3-state Potts model on the checkerboard lattice, with J₁, J₂, J₂′, J₃ and J₅

The infinite checkerboard lattice consists of the integer points (x, y) with x + y odd, with metric R² = x² + y². Only symmetries that also keep the grid of points with x and y both even count. Each site has one of 3 colours s, and H = Σ J δ(sᵢ, sⱼ), counting each pair once, with couplings labelled by symmetry class.

class | R² | example | pairs per site
1 | 2 | (1,0) to (0,1) | 2
2 | 4 | (−1,0) to (1,0) | 1
2′ | 4 | (0,1) to (2,1) | 1
3 | 8 | (−1,0) to (1,2) | 2
5 | 16 | (−3,0) to (1,0) | 1

Bound the ground-state energy per site, E₀, for (J₁, J₂, J₂′, J₃, J₅) = (5, 4, −4, 1, −4), (5, 4, 3, 2, −3) and (−20, 12, 2, 7, 4).

With spatial averages P = ⟨δ(sᵢ, sⱼ)⟩, the energy per site is E = 2J₁P₁ + J₂P₂ + J₂′P₂′ + 2J₃P₃ + J₅P₅. An inequality that holds in every state of a small cluster can be averaged over all the cluster's symmetry images. That makes it a linear constraint on these moments in any configuration, periodic or not. Below, a, b, c, … are the values on a cluster's sites, in order, and brackets give the classes of their pairs. Each step adds a constraint that the last optimum violates, and minimizes E again. The steps were picked from a wider search, with the final certificate known.

For (5, 4, −4, 1, −4), E = 10P₁ + 4P₂ − 4P₂′ + 2P₃ − 4P₅. Term by term, E ≥ −8 at the moments (P₁, P₂, P₂′, P₃, P₅) = (0, 0, 1, 0, 1).
On the square a (0,−1), b (−1,0), c (1,0), d (0,1) [ab, ac, bd, cd in class 1; ad, bc in 2], unit weights give ⟨Σ N²⟩ = 4 + 8P₁ + 4P₂ ≥ 4+1+1, or L₁ = −1 + 4P₁ + 2P₂ ≥ 0. Here N is the total weight of the sites of one colour, and 3 integers with a given sum have the least Σ N² when as equal as possible. It was −1 at the last optimum; now linear programming gives E ≥ −6 at (0, 1/2, 1, 0, 1).
On the right triangle a (−1,0), b (1,0), c (1,2) [ab in 2; bc in 2′; ac in 3], weights 1, −1, 1 give ⟨Σ N²⟩ = 3 − 2P₂ − 2P₂′ + 2P₃ ≥ 1, or L₂ = 1 − P₂ − P₂′ + P₃ ≥ 0. It was −1/2; now E ≥ −11/2 at (1/4, 0, 1, 0, 1).
The certificate is E + 11/2 = (5/2)L₁ + L₂ + 3(1 − P₂′) + P₃ + 4(1 − P₅), in which no term is negative. From above, a search of periodic cells suggests colour 1 at (0,1), (2,1); colour 2 at (1,0), (1,2); otherwise colour 3, with periods (4,0), (0,4) (8-site 2×2 cell). Per cell 4 of 16, 0 of 8, 8 of 8, 0 of 16 and 8 of 8 pairs are alike, which matches the optimum, so E₀ = −11/2.
Relative to the ordering energy (a uniformly random configuration’s energy minus this one’s), 8/3 + 11/2 = 49/6, the gap went 31%, 6.1%, 0, and dropping one constraint reopens it to 31% (L₁) or 6.1% (L₂). The simpler choice of colour 1 where y ≡ 0 mod 3; colour 2 for 1; otherwise colour 3 (6-site cell) has moments (0, 1/2, 1/2, 0, 1/2), so the certificate's nonzero terms are 1 − P₂′ = 1/2 and 1 − P₅ = 1/2, and it lies 3·(1/2) + 4·(1/2) = 7/2 above the lower bound.

For (5, 4, 3, 2, −3), E = 10P₁ + 4P₂ + 3P₂′ + 4P₃ − 3P₅. With L₁ and L₂, E ≥ −1 at (0, 1/2, 0, 0, 1).
On a (−1,0), b (1,0), c (0,1), d (1,2) [ac, bc, cd in 1; ab in 2; bd in 2′; ad in 3], unit weights give ⟨Σ N²⟩ = 4 + 6P₁ + 2P₂ + 2P₂′ + 2P₃ ≥ 4+1+1, or L₃ = −1 + 3P₁ + P₂ + P₂′ + P₃ ≥ 0. It was −1/2; now E ≥ 1/4 at (1/4, 0, 1/4, 0, 1).
On the square a (−1,0), b (1,0), c (−1,2), d (1,2) [ab, cd in 2; ac, bd in 2′; ad, bc in 3], unit weights give ⟨Σ N²⟩ = 4 + 4P₂ + 4P₂′ + 4P₃ ≥ 4+1+1, or L₄ = −1 + 2P₂ + 2P₂′ + 2P₃ ≥ 0. It was −1/2; now E ≥ 1/3 at (1/6, 1/6, 1/3, 0, 1).
On the centred square a (0,−1), b (2,−1), c (1,0), d (0,1), e (2,1) [ac, bc, cd, ce in 1; ad, be in 2; ab, de in 2′; ae, bd in 3], unit weights give ⟨Σ N²⟩ = 5 + 8P₁ + 4P₂ + 4P₂′ + 4P₃ ≥ 4+4+1, or L₅ = −1 + 2P₁ + P₂ + P₂′ + P₃ ≥ 0. It was −1/6; now E ≥ 1/2 at (0, 1/2, 1/2, 0, 1).
On a (0,−1), b (−1,0), c (1,0), d (3,0), e (2,1) [ab, ac, ce, de in 1; bc, cd in 2; ae in 3; ad, be in a further class 4, with R² = 10; bd in 5], weights 1, −1, 1, 2, 2 give ⟨Σ N²⟩ = 11 + 12P₁ + 2P₂ + 4P₃ − 4P₅ ≥ 4+4+1, or L₆ = 1 + 6P₁ + P₂ + 2P₃ − 2P₅ ≥ 0. It was −1/2; now E ≥ 3/4 at (0, 1/2, 1/4, 1/4, 1).
On a (0,−1), b (−1,0), c (1,0), d (3,0), e (0,1), f (2,1) [ab, ac, be, ce, cf, df in 1; ae, bc, cd in 2; ef in 2′; af in 3; ad, bf, de in 4; bd in 5], weights 1, 2, 1, −1, 1, 1 give ⟨Σ N²⟩ = 9 + 12P₁ + 4P₂ + 2P₂′ + 2P₃ − 4P₅ ≥ 4+4+1, or L₇ = 6P₁ + 2P₂ + P₂′ + P₃ − 2P₅ ≥ 0. It was −1/2; now E ≥ 1 at (0, 1, 0, 0, 1).
On a (0,−1), b (2,−1), c (−1,0), d (1,0), e (3,0), f (0,1), g (2,1), k (−1,2), l (1,2), m (3,2), o (0,3), p (2,3), with [ab] for δ(a, b), add these lines, whose means follow the arrows:
  5([ac] + [ad] + [bd] + [be] + [cf] + [df] + [dg] + [eg] + [fk] + [fl] + [gl] + [gm] + [ko] + [lo] + [lp] + [mp]) → 80P₁
  3([af] + [bg] + [cd] + [de] + [fo] + [gp] + [kl] + [lm]) → 24P₂
  6([dl] + [fg]) + 3([ab] + [ck] + [em] + [op]) → 24P₂′
  3([ag] + [bf] + [cl] + [dk] + [dm] + [el] + [fp] + [go]) → 24P₃
  −7([ao] + [bp] + [ce] + [km]) → −28P₅
Over 3¹² states the least sum is 9, so L₈ = −9 + 80P₁ + 24P₂ + 24P₂′ + 24P₃ − 28P₅ ≥ 0. It was −13; now E ≥ 43/28 at (1/4, 0, 1/2, 0, 23/28).
On the sites of L₈, add:
  4([ac] + [ad] + [bd] + [be] + [cf] + [df] + [dg] + [eg] + [fk] + [fl] + [gl] + [gm] + [ko] + [lo] + [lp] + [mp]) → 64P₁
  3([af] + [bg] + [cd] + [de] + [fo] + [gp] + [kl] + [lm]) → 24P₂
  4([dl] + [fg]) + 2([ab] + [ck] + [em] + [op]) → 16P₂′
  2([ag] + [bf] + [cl] + [dk] + [dm] + [el] + [fp] + [go]) → 16P₃
  −4([ao] + [bp] + [ce] + [km]) → −16P₅
Over 3¹² states the least sum is 12, so L₉ = −3 + 16P₁ + 6P₂ + 4P₂′ + 4P₃ − 4P₅ ≥ 0. It was −2/7; now E ≥ 13/8 at (5/16, 0, 1/2, 0, 1).
The certificate is E − 13/8 = (1/5)L₄ + (1/40)L₈ + (1/2)L₉ + P₃ + (3/10)(1 − P₅). Take colour 1 at (1,0), (0,1); colour 2 at (1,2), (0,3), (2,3); otherwise colour 3, with periods (4,0), (0,4) (8-site 2×2 cell). Per cell 5 of 16, 0 of 8, 4 of 8, 0 of 16 and 8 of 8 pairs are alike, which matches the optimum, so E₀ = 13/8.
Relative to the ordering energy, 6 − 13/8 = 35/8, the gap went 60%, 31%, 30%, 26%, 20%, 14%, 2.0%, 0, and dropping one constraint reopens it to 0.95% (L₄), 2.9% (L₈) or 2.0% (L₉). For general couplings the multipliers are (2J₂ + 3J₂′ − 3J₁)/10 on L₄, (J₁ − 4J₂ + 4J₂′)/40 on L₈, (J₂ − J₂′)/2 on L₉, 2J₃ − J₂′ on P₃ and (8J₂ − 7J₁ − 8J₂′ − 10J₅)/10 on (1 − P₅). Varying J₃ alone, the proof holds for J₃ ≥ 3/2.

For (−20, 12, 2, 7, 4), E = −40P₁ + 12P₂ + 2P₂′ + 14P₃ + 4P₅. With L₁ to L₉, E ≥ −39 at (1, 0, 1/2, 0, 0).
On (0,−1), (1,0), (2,1) [ab, bc in 1; ac in 3], weights 1, −1, 1 give ⟨Σ N²⟩ = 3 − 4P₁ + 2P₃ ≥ 1, or L₁₀ = 1 − 2P₁ + P₃ ≥ 0. It was −1; now E ≥ −26 at (1, 0, 0, 1, 0).
On (−1,0), (1,0), (0,1) [ac, bc in 1; ab in 2], weights 1, 1, −1 give ⟨Σ N²⟩ = 3 − 4P₁ + 2P₂ ≥ 1, or L₁₁ = 1 − 2P₁ + P₂ ≥ 0. It was −1; now E ≥ −19 at (1/2, 0, 1/2, 0, 0).
On a (−1,0), b (1,0), c (3,0), d (1,2) [ab, bc in 2; bd in 2′; ad, cd in 3; ac in 5], unit weights give ⟨Σ N²⟩ = 4 + 4P₂ + 2P₂′ + 4P₃ + 2P₅ ≥ 4+1+1, or L₁₂ = −1 + 2P₂ + P₂′ + 2P₃ + P₅ ≥ 0. It was −1/2; now E ≥ −37/2 at (5/8, 1/4, 0, 1/4, 0).
On (1,0), (0,1), (2,1) [ab, ac in 1; bc in 2′], weights −1, 1, 1 give ⟨Σ N²⟩ = 3 − 4P₁ + 2P₂′ ≥ 1, or L₁₃ = 1 − 2P₁ + P₂′ ≥ 0. It was −1/4; now E ≥ −92/5 at (3/5, 1/5, 1/5, 1/5, 0).
On the sites of L₃, weights 1, 1, −1, 1 give ⟨Σ N²⟩ = 4 − 6P₁ + 2P₂ + 2P₂′ + 2P₃ ≥ 1+1, or L₁₄ = 1 − 3P₁ + P₂ + P₂′ + P₃ ≥ 0. It was −1/5; now E ≥ −128/7 at (4/7, 1/7, 3/7, 1/7, 0).
On the sites of L₅, weights 1, 1, −2, 1, 1 give ⟨Σ N²⟩ = 8 − 16P₁ + 4P₂ + 4P₂′ + 4P₃ ≥ 1+1, or L₁₅ = 3 − 8P₁ + 2P₂ + 2P₂′ + 2P₃ ≥ 0. It was −1/7; now E ≥ −73/4 at (9/16, 1/8, 1/2, 1/8, 0).
On a (0,−1), b (−3,0), c (−1,0), d (1,0), e (3,0), f (−2,1), g (2,1), k (−3,2), l (−1,2), m (1,2), o (3,2), p (0,3), add:
  −3([bf] + [eg] + [fk] + [go]) − 8([ac] + [ad] + [lp] + [mp]) − 9([cf] + [dg] + [fl] + [gm]) → −80P₁
  4([cd] + [lm]) + 3([bc] + [de] + [kl] + [mo]) → 20P₂
  −2([cl] + [dm]) → −4P₂′
  12([af] + [ag] + [fp] + [gp]) − 2([cm] + [dl]) → 44P₃
  8[ap] + 3([bd] + [ce] + [km] + [lo]) → 20P₅
Over 3¹² states the least sum is −36, so L₁₆ = 9 − 20P₁ + 5P₂ − P₂′ + 11P₃ + 5P₅ ≥ 0. It was −3/4; now E ≥ −124/7 at (15/28, 1/14, 1/2, 1/14, 3/14).
On a (0,−1), b (−1,0), c (1,0), d (0,1), e (2,1) [ab, ac, bd, cd, ce in 1; ad, bc in 2; de in 2′; ae in 3; be in 4], weights 1, −1, −1, 1, 1 give ⟨Σ N²⟩ = 5 − 10P₁ + 4P₂ + 2P₂′ + 2P₃ − 2P₄ ≥ 1, or 2 − 5P₁ + 2P₂ + P₂′ + P₃ − P₄ ≥ 0. On a (0,−1), b (−1,0), c (1,0), d (3,0), e (0,1) [ab, ac, be, ce in 1; ae, bc, cd in 2; ad, de in 4; bd in 5], weights 1, −1, −1, 1, 1 give ⟨Σ N²⟩ = 5 − 8P₁ + 2P₂ − 2P₅ + 4P₄ ≥ 1, or 2 − 4P₁ + P₂ − P₅ + 2P₄ ≥ 0. Adding these two with weights 2 and 1 cancels P₄ and leaves L₁₇ = 6 − 14P₁ + 5P₂ + 2P₂′ + 2P₃ − P₅ ≥ 0. It was −3/14; now E ≥ −35/2 at (5/8, 1/4, 1/2, 1/4, 0).
The certificate is E + 35/2 = L₁₁ + (1/2)L₁₅ + L₁₆ + L₁₇. Take colour 1 at (1,0), (0,1), (2,1), (1,2); colour 2 at (0,−1), (−1,0), (3,2), (2,3); otherwise colour 3, with periods (4,4), (4,−4) (16-site 2√2×2√2 cell). Per cell 20 of 32, 4 of 16, 8 of 16, 8 of 32 and 0 of 16 pairs are alike, which matches the optimum, so E₀ = −35/2.
Relative to the ordering energy, −8/3 + 35/2 = 89/6, the gap went 145%, 57%, 10%, 6.7%, 6.1%, 5.3%, 5.1%, 1.4%, 0, and dropping one constraint reopens it to 0.20% (L₁₅), 5.1% (L₁₆) or 1.4% (L₁₇). Dropping just L₁₁ costs nothing. For general couplings the multipliers are −2J₁ − 2J₂ − J₂′ − 2J₃ on L₁₀, (6J₅ − 7J₁ − 5J₂ − 2J₂′ − 14J₃)/2 on L₁₁, (2J₂′ + 4J₅ − 3J₁ − 3J₂ − 6J₃)/4 on L₁₅, (J₁ + J₂ + 2J₃)/6 on L₁₆ and (5J₁ + 5J₂ + 10J₃ − 6J₅)/6 on L₁₇. Varying J₅ alone, the proof holds for 11/3 ≤ J₅ ≤ 5.

The searches whose results were kept took 2 s.